The 6fπ level of FH⁹⁺ at R = 8 bohr

An electron in ℝ³ has H = −½Δ − 9/r_A − 1/r_B in atomic units, with A and B fixed 8 apart. In ξ = (r_A+r_B)/8 and η = (r_B−r_A)/8, 6fπ has axial angular momentum m = 1, 2 nodes in ξ and 2 nodes in η. We enclose the 6fπ eigenvalue E.

Bounds are rounded outwards (lower ones down, upper ones up). Gaps and percentages come from the printed numbers, unless stated otherwise.

At R = 0 the level is the 6f state of charge 10, at −25/18. 4pπ, 5dπ and 6fπ never cross, so at large R they end at −81/32 (n = 4 on A), −81/50 (n = 5 on A) and −9/8 (n = 6 on A), 6fπ with parabolic numbers n₁ = 2, n₂ = 2. The multipole series −9/8 − 1/R + 70/(9R³) estimates −1.2348, without proof.

With E = −(1/32)p², 2r_Ar_B(H−E) splits into
X = −∂(ξ²−1)∂ + 1/(ξ²−1) + p²(ξ²−1) − 80ξ on ξ > 1 and Y = −∂(1−η²)∂ + 1/(1−η²) + p²(1−η²) − 64η on |η| < 1.
Let α be X's third eigenvalue, and β Y's third. Both grow with p, and they cancel at the p of 6fπ. So any p and λ with α ≥ λ ≥ −β prove E ≥ −(1/32)p², and the reverse inequalities prove the reverse.

For a lower bound take p = 6.4 and λ = −22.8, and put ν = 80/2p = 25/4 and x = 12.8(ξ−1). Expand in Laguerre functions, f = √x e^(−x/2) Σ cₖLₖ⁽¹⁾(x), whose squared norms go as the binomials C(k+1,1). X is the diagonal 25.6(k+1) − ν(ν−1) − 80, plus D†D with D = x d/dx + x/2 − 21/4, minus 6.4/(x+25.6). D†D is a sum of squares that link neighbouring k. The last term is −1/4 plus more squares, since f²x/(x+25.6) is the minimum of (f−d)² + xd²/25.6 over a second series d with coefficients dₖ. Dropping the squares that reach k ≥ 4 can only lower X + 22.8. It leaves a diagonal tail ≥ 37.7 and this form, exact in the proof and rounded here:
−64.66c₀² − 78.13c₁² − 40.39c₂² + 48.55c₃² + (4.75c₀ + 2c₁)² + 2(3.75c₁ + 3c₂)² + 3(2.75c₂ + 4c₃)² + 0.25(c₀ − d₀)² + 0.5(c₁ − d₁)² + 0.75(c₂ − d₂)² + (c₃ − d₃)² + 0.01953(d₀ − d₁)² + 0.05859(d₁ − d₂)² + 0.1172(d₂ − d₃)².
Gaussian elimination, here and below on the exact form, gives the pivots 0.270 (d₀), −42.1 (c₀), 0.577 (d₁), −43.8 (c₁), 0.920 (d₂), 12.0 (c₂), 1.10 (d₃), 5.97 (c₃). Each negative one counts an eigenvalue under λ, and with 2 negative pivots, α ≥ −22.8.

On series Σ (2l+1)uₗPₗ⁽¹⁾(η) of associated Legendre functions, Y − 22.8 has the form Σ C(l+1,2)[(2l+1)(l²+l−86.8)uₗ² + 64(l+2)(uₗ−uₗ₊₁)² + 40.96(l+2)(l+3)(uₗ−uₗ₊₂)²/(2l+3)]. Dropping the squares that reach l ≥ 11 leaves a tail ≥ 45.2 and this symmetric 10×10 band matrix:
l | diagonal | to l+1 | to l+2 | pivot
1 | 35.90 | −192 | −98.30 | 35.9
2 | 99.09 | −768 | −351.1 | −928
3 | 463.9 | −1920 | −819.2 | 1999
4 | 1663 | −3840 | −1564 | 772
5 | 4654 | −6720 | −2647 | −21048
6 | 10934 | −10752 | −4129 | 19453
7 | 22662 | −16128 | −6072 | 19032
8 | 42776 | −23040 | −8537 | 24892
9 | 63528 | −31680 | – | 28316
10 | 67013 | – | – | 3115
With 2 negative pivots, β ≥ 22.8 and E ≥ −(1/32)(6.4)² ≥ −1.280.

For an upper bound keep every square, but set the coefficients with k ≥ 4 or l ≥ 11 to zero, which can only raise α and β. At p = 6.25, λ = −24.5 and ν = 32/5, X + 24.5 gives
−65.31c₀² − 80.62c₁² − 45.93c₂² + 38.76c₃² + (4.9c₀ + 2c₁)² + 2(3.9c₁ + 3c₂)² + 3(2.9c₂ + 4c₃)² + 4(1.9c₃)² + 0.25(c₀ − d₀)² + 0.5(c₁ − d₁)² + 0.75(c₂ − d₂)² + (c₃ − d₃)² + 0.02(d₀ − d₁)² + 0.06(d₁ − d₂)² + 0.12(d₂ − d₃)² + 0.2d₃²,
with pivots 0.270 (d₀), −41.3 (c₀), 0.579 (d₁), −43.8 (c₁), 0.924 (d₂), 9.89 (c₂), 1.30 (d₃), −20.5 (c₃), so α < −24.5. Y − 24.5 gives Σ C(l+1,2)[(2l+1)(l²+l−88.5)uₗ² + 64(l+2)(uₗ−uₗ₊₁)² + 39.0625(l+2)(l+3)(uₗ−uₗ₊₂)²/(2l+3)]:
l | diagonal | to l+1 | to l+2 | pivot
1 | 26.25 | −192 | −93.75 | 26.3
2 | 57.32 | −768 | −334.8 | −1347
3 | 350 | −1920 | −781.3 | 1584
4 | 1421 | −3840 | −1491 | −29.2
5 | 4213 | −6720 | −2524 | 732142
6 | 10206 | −10752 | −3938 | 14870
7 | 21544 | −16128 | −5790 | 14861
8 | 41149 | −23040 | −8141 | 16409
9 | 72842 | −31680 | – | 14445
10 | 121466 | – | – | −33802
With 3 negative pivots, β < 24.5 and E < −1.220.

Keeping N Laguerre and L Legendre terms, and tuning p, gives these bounds on E. The spreads are the distances between the two bounds on α, and on β, at the true p.
N | L | α spread | β spread | lower | upper | gap/(−E) | time
0 | 0 | – | – | −4.29 | none | – | 5 ms
4 | 4 | 0.4 | 83 | −2.62 | −0.78 | 149% | 8 ms
4 | 6 | 0.4 | 48 | −1.95 | −1.03 | 74% | 8 ms
4 | 8 | 0.4 | 11 | −1.36 | −1.18 | 15% | 9 ms
4 | 10 | 0.4 | 2 | −1.275 | −1.231 | 3.6% | 8 ms
5 | 12 | 0.002 | 0.08 | −1.2398 | −1.2385 | 0.10% | 9 ms
5 | 14 | 0.002 | 0.001 | −1.238741 | −1.238696 | 0.0036% | 10 ms
6 | 16 | 1×10⁻⁷ | 7×10⁻⁶ | −1.23870727 | −1.23870715 | 9.7×10⁻⁶% | 10 ms
The first row, with no squares, solves 12p + 40/p − 1600/p² = 132.25. With long cuts but one whole group of squares omitted, the bound is −2.12 without 64(1−η) (71% too low), −1.89 without p²(1−η²) (53% too low), −1.44 without D†D (16% too low) and −1.23940 without the differences of the dₖ (0.056% too low). The estimate −1.2348 was 0.32% too high.

Uncertified, the eigenfunctions of X and Y for 6fπ have ⟨ξ⟩ = 1.513, ⟨ξ²⟩ = 2.461, ⟨η⟩ = 0.566 and ⟨η²⟩ = 0.398. So ⟨1/r_A⟩ = (1/4)(1.513 + 0.566)/(2.461 − 0.398) = 0.252, ⟨1/r_B⟩ = (1/4)(1.513 − 0.566)/(2.461 − 0.398) = 0.115. Their unrounded values give ⟨−½Δ⟩ = 1.14 and, by the virial theorem, dE/dR = 0.012.

Going through the components of 6f, cuts that reach a gap of 0.01% before rounding give:
level | ξ, η nodes | p | N | L | E
6fσ | 2, 3 | 6.3 | 6 | 15 | [−1.2525, −1.2523]
6fπ | 2, 2 | 6.3 | 5 | 14 | [−1.2388, −1.2386]
6fδ | 2, 1 | 6.3 | 5 | 12 | [−1.2284, −1.2282]
6fφ | 2, 0 | 6.2 | 5 | 10 | [−1.2202, −1.2201]
This proves 6fσ < 6fπ < 6fδ < 6fφ.